Bottom of the lowest band, from local energies, in a hexagonal lattice with plane group p31m

A particle in the infinite continuum has H = −∇² + V, where

V = 0.4 C₁ − 0.2 C₂ + 0.2 C₃ + 0.1 C₄
C₁ = cos x + cos y + cos(x − y)
C₂ = cos(2x − y) + cos(x − 2y) + cos(x + y)
C₃ = sin(2x − y) − sin(x − 2y) − sin(x + y)
C₄ = sin(3x − 2y) + sin(3x − y) − sin(2x − 3y) − sin(2x + y) − sin(x − 3y) − sin(x + 2y)

The coordinates are the phases bᵢ·r of the cell's reciprocal basis, so ∇² = ∂x² + ∂x∂y + ∂y², with energies in units of ħ²b₁²/2m. Reciprocal vectors G = (h, j) have integer entries, and |G|² = h² + hj + j². Bound the least energy E₀, which is measured from V's mean.

Bounds are rounded outwards (lower ones down, upper ones up). Percentages come from the printed numbers.

Term by term V ≥ −(0.4×3 + 0.2×3 + 0.2×3 + 0.1×6) = −3, and subdividing the cell proves V ≥ v = −1.21. To improve on E₀ ≥ −1.21, write H = (∇ + ∇S)†·(∇ + ∇S) + ε, with S real and periodic. Here ε = V + ∇²S − |∇S|² is the local energy of exp(−S). The first term is nonnegative and annihilates exp(−S), so min ε ≤ E₀ ≤ max ε (Barta).

Build S from C₁, C₂, C₃ and C₄. Each symmetrized wave C below has −∇²C = tC, so its coefficient in ∇Cᵢ·∇Cⱼ is that in CᵢCⱼ times (tᵢ + tⱼ − t)/2.

wave | t | size at most
C₁ | 1 | 3
C₂ | 3 | 3
C₃ | 3 | 3
C₄ | 7 | 6
C₅ = cos 2x + cos 2y + cos(2x − 2y) | 4 | 3
C₆ = cos(3x − 2y) + cos(3x − y) + cos(2x − 3y) + cos(2x + y) + cos(x − 3y) + cos(x + 2y) | 7 | 6
C₇ = cos 3x + cos 3y + cos(3x − 3y) | 9 | 3
C₈ = cos(4x − 2y) + cos(2x − 4y) + cos(2x + 2y) | 12 | 3
C₉ = sin(4x − 2y) − sin(2x − 4y) − sin(2x + 2y) | 12 | 3
C₁₀ = cos(4x − 3y) + cos(4x − y) + cos(3x − 4y) + cos(3x + y) + cos(x − 4y) + cos(x + 3y) | 13 | 6
C₁₁ = sin(4x − 3y) + sin(4x − y) − sin(3x − 4y) − sin(3x + y) − sin(x − 4y) − sin(x + 3y) | 13 | 6
C₁₂ = cos 4x + cos 4y + cos(4x − 4y) | 16 | 3
C₁₃ = cos(5x − 3y) + cos(5x − 2y) + cos(3x − 5y) + cos(3x + 2y) + cos(2x − 5y) + cos(2x + 3y) | 19 | 6
C₁₄ = sin(5x − 3y) + sin(5x − 2y) − sin(3x − 5y) − sin(3x + 2y) − sin(2x − 5y) − sin(2x + 3y) | 19 | 6
C₁₅ = cos(5x − 4y) + cos(5x − y) + cos(4x − 5y) + cos(4x + y) + cos(x − 5y) + cos(x + 4y) | 21 | 6
C₁₆ = cos 5x + cos 5y + cos(5x − 5y) | 25 | 3
C₁₇ = cos(6x − 3y) + cos(3x − 6y) + cos(3x + 3y) | 27 | 3
C₁₈ = cos(6x − 4y) + cos(6x − 2y) + cos(4x − 6y) + cos(4x + 2y) + cos(2x − 6y) + cos(2x + 4y) | 28 | 6

C₁² = 3/2 + C₁ + C₂ + (1/2) C₅, so |∇C₁|² = 3/2 + (1/2) C₁ − (1/2) C₂ − (1/2) C₅
C₁C₂ = C₁ + C₅ + (1/2) C₆, so ∇C₁·∇C₂ = (3/2) C₁ − (3/4) C₆
C₁C₃ = (1/2) C₄, so ∇C₁·∇C₃ = −(3/4) C₄
C₁C₄ = C₃ + (1/2) C₄ + C₉ + (1/2) C₁₁, so ∇C₁·∇C₄ = (5/2) C₃ + (1/4) C₄ − 2 C₉ − (5/4) C₁₁
C₂² = 3/2 + C₂ + C₇ + (1/2) C₈, so |∇C₂|² = 9/2 + (3/2) C₂ − (3/2) C₇ − (3/2) C₈
C₂C₃ = −C₃ + (1/2) C₉, so ∇C₂·∇C₃ = −(3/2) C₃ − (3/2) C₉
C₂C₄ = −(1/2) C₄ + (1/2) C₁₁ + (1/2) C₁₄, so ∇C₂·∇C₄ = −(3/4) C₄ − (3/4) C₁₁ − (9/4) C₁₄
C₃² = 3/2 − C₂ + C₇ − (1/2) C₈, so |∇C₃|² = 9/2 − (3/2) C₂ − (3/2) C₇ + (3/2) C₈
C₃C₄ = C₁ − C₅ − (1/2) C₆ + (1/2) C₁₀ + C₁₂ − (1/2) C₁₃, so ∇C₃·∇C₄ = (9/2) C₁ − 3 C₅ − (3/4) C₆ − (3/4) C₁₀ − 3 C₁₂ + (9/4) C₁₃
C₄² = 3 + C₁ − C₂ − C₆ − C₈ + C₁₂ + C₁₅ + C₁₆ − C₁₇ − (1/2) C₁₈, so |∇C₄|² = 21 + (13/2) C₁ − (11/2) C₂ − (7/2) C₆ − C₈ − C₁₂ − (7/2) C₁₅ − (11/2) C₁₆ + (13/2) C₁₇ + (7/2) C₁₈

For S = s₁C₁ + s₂C₂ + s₃C₃ + s₄C₄, ε has mean −1.5 s₁² − 4.5 s₂² − 4.5 s₃² − 21 s₄², and its terms include C₁ times 0.4 − s₁ − 0.5 s₁² − 3 s₁s₂ − 9 s₃s₄ − 6.5 s₄², C₂ times −0.2 − 3 s₂ + 0.5 s₁² − 1.5 s₂² + 1.5 s₃² + 5.5 s₄², C₃ times 0.2 − 3 s₃ − 5 s₁s₄ + 3 s₂s₃ and C₄ times 0.1 − 7 s₄ + 1.5 s₁s₃ − 0.5 s₁s₄ + 1.5 s₂s₄.

The coefficients 0.4, −1/15, 1/15 and 1/70 would make ∇²S cancel V. Tuned for a term-by-term estimate, S = 0.37 C₁ − 0.042 C₂ + 0.053 C₃ + 0.018 C₄ gives
ε = −0.2327325 − 0.002522 C₁ − 0.0022005 C₂ + 0.001022 C₃ − 0.001049 C₄ + 0.074174 C₅ − 0.020745 C₆ + 0.0068595 C₇ − 0.0012435 C₈ + 0.019962 C₉ + 0.001431 C₁₀ + 0.015516 C₁₁ + 0.006048 C₁₂ − 0.004293 C₁₃ − 0.003402 C₁₄ + 0.001134 C₁₅ + 0.001782 C₁₆ − 0.002106 C₁₇ − 0.001134 C₁₈.
The waves add up to at most 0.6460 in size, so E₀ ≥ −0.879.

Tuned for the true minimum, S = 0.35 C₁ − 0.036 C₂ + 0.046 C₃ + 0.014 C₄ gives
ε = −0.20322 + 0.01948 C₁ − 0.028442 C₂ + 0.032532 C₃ + 0.022944 C₄ + 0.065114 C₅ − 0.017248 C₆ + 0.005118 C₇ − 0.001034 C₈ + 0.014632 C₉ + 0.000966 C₁₀ + 0.011494 C₁₁ + 0.00406 C₁₂ − 0.002898 C₁₃ − 0.002268 C₁₄ + 0.000686 C₁₅ + 0.001078 C₁₆ − 0.001274 C₁₇ − 0.000686 C₁₈.
At (π, π/2), ε ≈ −0.353, and subdivision proves −0.353 ≤ ε ≤ 0.06 everywhere.

Since min ε is concave in S, it can be maximized numerically, and then proved by subdivision. The listed waves join S in order of their terms' sizes in the last ε above. The shortfall is measured from the upper end of −0.230291 ≤ E₀ ≤ −0.230290, which Ritz's method and a Schur complement give in 468 fully symmetric functions (the ground state is positive, so it has that symmetry).

waves in S | rounded coefficients of C₁, C₂, C₃, C₄ | E₀ ≥ | relative shortfall | time
C₁, C₂, C₃ and C₄ | 0.35, −0.035, 0.047, 0.014 | −0.353 | 53% | 38 ms
+ C₅, C₆ | 0.32, −0.058, 0.049, 0.014 | −0.271 | 18% | 71 ms
+ C₉, C₁₁, C₁₃ | 0.34, −0.051, 0.048, 0.017 | −0.260 | 13% | 0.1 s
+ C₇, C₁₀, C₁₂, C₁₄, C₁₅ | 0.36, −0.048, 0.053, 0.017 | −0.2377 | 3.2% | 0.1 s
+ C₈, C₁₆, C₁₇, C₁₈ | 0.36, −0.046, 0.053, 0.017 | −0.2353 | 2.2% | 0.2 s
+ 18 more from the previous row's ε | 0.36, −0.047, 0.053, 0.017 | −0.2335 | 1.4% | 2.7 s

Second-order perturbation theory gives −0.4²×(3/2)/1 − 0.2²×(3/2)/3 − 0.2²×(3/2)/3 − 0.1²×3/7 ≈ −0.2843, which is provably too low, by about 23% of |E₀|.

Scale V by λ, and compare the first row's bound and relative shortfall with those of the Schur complement on the 7 functions of least t, which lowers λV among the rest to a floor proved afresh for each λ. Barta's bounds use the unrounded coefficients.

λ | E₀ at most | floor of λV | rounded coefficients in S | Barta | Schur
0.25 | −0.017093290 | −0.301 | 0.10, −0.014, 0.015, 0.004 | −0.0291 (70%) | −0.017093327 (0.00022%)
1 | −0.230290 | −1.21 | 0.35, −0.035, 0.047, 0.014 | −0.353 (53%) | −0.230321 (0.013%)
4 | −2.128 | −4.81 | 0.24, −0.25, 0.042, 0.019 | −2.52 (18%) | −2.151 (1.1%)
16 | −13.33 | −19.3 | 0.41, −0.58, 0.057, 0.039 | −13.86 (4.0%) | −16.2 (22%)

Barta's bound is the higher only at λ = 16.